An acceptor in a cubic valence band without spin–orbit coupling under uniaxial strain

The Luttinger parameters are γ₁ = 1, γ₂ = 0.3 and γ₃ = 0.2. With spin-1 matrices J, in effective atomic units, H = 1.1p² − 0.9Σ_a p_a²J_a² − 0.6Σ_(a<b) p_ap_b(J_aJ_b + J_bJ_a) − 0.25J_z² − 1/r. Enclose E, the lowest level with F_z = L_z + J_z ≡ 0 mod 4 and odd parity, in the 3D continuum.

Bounds, including intermediate ones, are rounded outwards (lower ones down, upper ones up); even an exact value may get a small safety margin. Gaps and percentages come from the printed numbers.

The bands' inverse masses are 0.4 and 2.2 along [001], and 0.6 and 1.8 along [111]. At p = 0 the states J_z = 1, 0, −1 have energies −0.25, 0 and −0.25, so the lowest edge is E₀ = −0.25. The kinetic energy is ½p·Gp for a 9×9 matrix G, whose symmetric choice has eigenvalues −0.2 (×3), 1 (×3), 1.6 (×2) and 3.4. The momenta commute, so 0.6iε_abc J_c can be added to G_ab for free, which makes them 0.4 (×6), 1 (×2) and 4.6.

The kinetic energy is at least 0.1995p², and the sector's lowest Coulomb level has n = 2, so E ≥ −1/(2·0.399·2²) − 0.25 ≥ −0.5633. From above, the trial function r e^(−λr) with nℓ, m, spin = 2p, 1, −1 has ⟨H⟩ = 0.56λ² − 0.5λ − 0.25, and λ = 0.45 gives E ≤ −0.3616.

To prove E ≥ ε, show that H − ε has no negative eigenvalue. For a share t of the kinetic energy, write H − ε = [t(p² + λ²)/2 − 1/r] + W. The bracket is diagonal in the Sturmians, which are Coulomb functions with the common exponent λ and ⟨1/r⟩ = 1. Its entries are tλn − 1, with n = radial nodes + ℓ + 1, so only the first few are negative. W is a sum of squares ‖Xψ‖². Projecting each Xψ on a few Sturmians can only lower it, and leaves a finite matrix (Bazley–Fox).

Now every square is projected on n ≤ N + 1 and ℓ ≤ max ℓ + 1. The upper bound is Rayleigh–Ritz's on n ≤ N, with its own λ, and both are checked in interval arithmetic.
N | max ℓ | functions | λ | t | lower | upper | gap/binding | seconds, given λ
2 | 1 | 3 | 1.2 | 0.36 | −0.514 | −0.490 | 0.096 | 0.05
3 | 2 | 6 | 1.1 | 0.39 | −0.5098 | −0.490 | 0.079 | 0.04
4 | 3 | 14 | 1.5 | 0.22 | −0.5031 | −0.4972 | 0.024 | 0.04
6 | 5 | 39 | 1.5 | 0.22 | −0.50104 | −0.50028 | 0.0030 | 0.05
8 | 6 | 73 | 1.5 | 0.22 | −0.50083 | −0.50053 | 0.0012 | 0.07
11 | 7 | 168 | 2 | 0.12 | −0.500693 | −0.500639 | 2.2e-4 | 0.1
15 | 8 | 280 | 2 | 0.12 | −0.500681 | −0.500645 | 1.4e-4 | 0.3
21 | 9 | 628 | 2.5 | 0.08 | −0.5006694 | −0.5006676 | 7.2e-6 | 1
The binding energy obeys 0.2506676 ≤ E₀ − E ≤ 0.2506694, and relative gaps use its lower end. The earlier lower bound falls short of the best upper one by 25% (G's least eigenvalue).

At N = 15 and ε = −0.500681, W = ½p·(G − 0.12)p + diag(0.010681, 0.260681, 0.010681).

Keeping only the lowest angular momenta, at N = 15 and the same λ, with t searched afresh:
max ℓ | its weight in ψ at N = 21 (uncertified) | lower | upper
1 | 0.9768 | −0.518 | −0.490
3 | 0.0191 | −0.5025 | −0.4974
5 | 0.0040 | −0.50077 | −0.50056

The best Ritz function's moments (uncertified), with the first trial's in brackets, are ⟨1/r⟩ ≈ 0.501 (0.225), ⟨r⟩ ≈ 2.51 (5.56), ⟨p²⟩ ≈ 1.04 (0.203) and ⟨J_z²⟩ ≈ 1.00 (1.00).

Other levels, bounded the same way:
sector | level | lower | upper | level − E ≥ | ≤
F_z ≡ 1 mod 4, even | 1 | −0.97443 | −0.97409 | −0.47377 | −0.47342
F_z ≡ 0 mod 4, even | 1 | −0.73998 | −0.73934 | −0.23932 | −0.23867
F_z ≡ 1 mod 4, odd | 1 | −0.47429 | −0.47428 | 0.02637 | 0.02639

The sector's lowest level of H + gJ_z² is concave in g, and its slope is the mean ⟨J_z²⟩. So the chords between lower bounds at ±g and E ≤ −0.5006676 enclose that mean.
g | lower at g | lower at −g | mean ≥ | ≤
0.07 | −0.4306858 | −0.5706555 | 0.999740 | 0.999828
0.007 | −0.4936709 | −0.5076679 | 0.99952 | 1.00005
0.0008 | −0.4998695 | −0.5014692 | 0.9976 | 1.0020